Two-sided bounds on the π ionization energies of OHCHCHCHCHCHO

C₅H₆O₂ is the planar all-trans zigzag OH–CH–CH–CH–CH–CH–O, numbered 1 to 7 in that order. Its chain bonds lie in the yz plane at ±30° to +y, with the even atoms towards +z, and all its angles are 120°, with the zigzag continued by the H on O1. It has O1–C2 = 1.34, C2–C3 = 1.35, C3–C4 = 1.45, C4–C5 = 1.36, C5–C6 = 1.46, C6–O7 = 1.22, O–H = 0.97 and C–H = 1.09 Å. Ĥ is the Coulomb Hamiltonian of 8 π electrons (44 more are frozen) in 7 orbitals: π₁² π₂² π₃² π₄² of Hartree–Fock (RHF) in cc-pVDZ, and the 3 virtual π combinations closest to the STO-3G space. Its rounded integrals define a finite-basis problem, not the continuum one. Energies are in eV, with totals counted from E(RHF) = −342.532 Eh. The Fock levels are π₁ −16.33 (74% on O1), π₂ −14.19 (46% on O7), π₃ −11.84 (30% on C4), π₄ −8.40 (30% on C5), π₅ 4.23 (27% on C4), π₆ 8.08 (29% on C6) and π₇ 10.82 (27% each on C4 and C5). Percentages are uncertified weights of orbitals on atoms and, below, of vectors in excitations i → a of the RHF determinant (only the largest are listed).

ψ is the lowest of 490 ¹A′ states (in Cs). Bound the vertical ionization energies I₁ ≤ I₂ ≤ …, counted within each symmetry, to ²A″ states of C₅H₆O₂⁺ in the same orbitals, with trial spaces of up to n + 1 holes and n particles (1h, 2h1p, …) and sharp floors under higher levels. Bounds are rounded outwards. Widths are taken from the printed bounds; other table entries, intermediate steps and diagnostics use unrounded values.

As exceptions, the intervals for I + ε and comparisons between bounds come from the printed numbers. In the tables, the Ritz value θ₁ is an upper bound, and so is rounded up.

A converged Temple bound fixes ψ's energy at −2.0623. Counted from there, Ritz values θ_j are upper bounds on I_j. Let W be the Gram matrix of their residuals, with W₁₁ = σ₁². Let β_m be level m + 1, rounded down after an untimed diagonalization and proved by a Cholesky factorization, so that I_(m+1) ≥ β_m. If θ_m < β_m, the eigenvalues of the m×m matrix θ_j δ_jk − W_jk/√((β_m − θ_j)(β_m − θ_k)) are lower bounds on I₁ to I_m (Lehmann; Temple for m = 1).

²A″ has 784 states, beginning with 89% π₄ hole, 75% π₃ hole, 59% π₂ hole and 58% π₄² → π₅, and β₁ = 11.19, β₂ = 12.82 and β₃ = 13.95. The bare π₄ hole has θ = 8.402 + 2.062, and 25% of its variance is from 2h1p terms; its largest part is 8.9% π₃ π₄ → π₅. At 3h2p, θ₁ = 8.490, θ₂ = 11.375, W₁₁ = 3.790, W₂₂ = 5.963 and |W₁₂| = 0.1681. Temple gives I₁ ≥ 8.490 − 3.790/(11.19 − 8.490) ≈ 7.08. For m = 2 the diagonal is 8.490 − 3.790/4.330 = 7.61 and 11.375 − 5.963/1.445 = 7.25, and the coupling 0.1681/√(4.330×1.445) = 0.0672, so I₁ ≥ 7.23 and I₂ ≥ 7.62.
space | size | ms | θ₁ | σ₁ | I₁ ≥ (m = 1) | I₁ ≥ (m = 2) | I₁ ≥ (m = 3) | I₂ without β₁ | I₃ without β₂
1h | 4 | 4 | 10.47 | 6.39 | −45.72 | – | – | ≤ 13.90 | ≤ 16.25
2h1p | 52 | 5 | 9.76 | 5.66 | −12.59 | −98.44 | – | [−0.59, 12.56] | ≤ 14.00
3h2p | 244 | 11 | 8.49 | 1.95 | 7.08 | 7.23 | 5.81 | [7.81, 11.38] | [9.06, 13.05]
4h3p | 540 | 42 | 8.43 | 1.31 | 7.81 | 8.02 | 8.11 | [10.52, 11.23] | [11.96, 12.85]
5h4p | 732 | 83 | 8.3941 | 0.215 | 8.3774 | 8.3835 | 8.3857 | [11.166, 11.192] | [12.774, 12.826]
6h5p | 780 | 99 | 8.3935 | 0.0979 | 8.3900 | 8.3913 | 8.3917 | [11.1864, 11.1905] | [12.8224, 12.8243]
At 5h4p, m = 3 is 2.0 times as tight as Temple. At 3h2p, m = 3 is 1.9 times looser than Temple.

The best bounds, including those from β, compare with Koopmans' theorem (ε is the Fock level, as rounded) as follows, for the distinct tabulated levels enclosed to within 2 eV:
state | largest part | I | width/I | Koopmans' −ε | I + ε
1 ²A″ | 89% π₄ hole | [8.3917, 8.3935] | 0.021% | 8.40 | [−0.0083, −0.0065]
2 ²A″ | 75% π₃ hole | [11.19, 11.1905] | 0.0045% | 11.84 | [−0.6500, −0.6495]
3 ²A″ | 59% π₂ hole | [12.8224, 12.8243] | 0.015% | 14.19 | [−1.3676, −1.3657]